Hooke's atom, between two solvable couplings

Two electrons in ℝ³ have H = ½(p₁² + p₂² + r₁² + r₂²) + V in oscillator units, with V = 1/r at distance r. In atomic units that is ω = 1. E is the lowest level with relative angular momentum 4 (a singlet) and an unexcited centre of mass.

Bounds are rounded outwards (lower ones down, upper ones up), and λ's fraction of the way between the solvable couplings is rounded down. Relative errors come from the printed numbers.

Write the state as f(r) times the free r⁴ exp(−r²/4). On f, H = 7 + K + V, and means ⟨…⟩ have the weight r¹⁰ exp(−r²/2). Here Krᵏ = k rᵏ − k(k + 9) rᵏ⁻². With V = λ/r and ε = E − 7, f = Σcₖrᵏ needs k(k + 9)cₖ = λcₖ₋₁ + (k − 2 − ε)cₖ₋₂, with c₀ = 1.

At λ = 0, f = 1 has ε = 0.

To end at degree 1 the series needs ε = 1, and then c₁ = (1/10)λ and c₂ = −1/22 + (1/220)λ². The largest zero of c₂, λ² = 10, λ ≈ 3.162278, gives the nodeless ground state f ≈ 1 + 0.3162r.

ε(λ) is concave, being a minimum of linear functions, and λ = 1 lies at least 0.31622 of the way from 0 to 3.162278, so ε ≥ 0.31622 ≥ 0.3162. The two exact states, used as trial states, give the tangents 1 × 0.324220 ≤ 0.3243 and 1 − 2.162278 × 0.308609 ≤ 0.3328, whose slopes are their means of 1/r. The chord can be rescaled. Give the first problem 0.69 of the relative kinetic energy and 0.665 of the trap, and the second the rest. They use 3.162278(0.31³ × 0.335)^¼ ≈ 0.9995 of λ, so ε ≥ (11/2)√(0.69 × 0.665) + (13/2)√(0.31 × 0.335) − 11/2 ≥ 0.3202.

At λ = 1 itself, take ε = 0.1, the best from a scan, and stop at degree 1, working with exact coefficients and rounding only for display:
f ≈ 1 + 0.1r
(K + V − 0.1)f ≈ 0.09000r.
Both are positive, so Barta gives ε ≥ 0.1.

⟨Krᵏ⟩ = 0 and ⟨r⟩ = μ = (256/63)√(2/π) ≈ 3.242198 give ⟨r²⟩ = 11. So Barta's unrounded f has ⟨f²⟩ ≈ 1.7584, mean 0.1 + 0.222241 and variance 0.00128. The second level is 2 at λ = 0, and it rises with λ, so Temple subtracts 0.00128/(2 − 0.322241).

Against the estimate ε ≈ 0.32160927 from 14 powers:
method | ε | relative error
chord | ≥ 0.3162 | 1.7%
rescaled chord | ≥ 0.3202 | 0.44%
series of degree 1 | ≥ 0.1 | 69%
Temple | ≥ 0.32147 | 0.043%
better tangent | ≤ 0.3243 | 0.84%
mean of Barta's f | ≤ 0.32225 | 0.20%
Hence 7.32147 ≤ E ≤ 7.32225.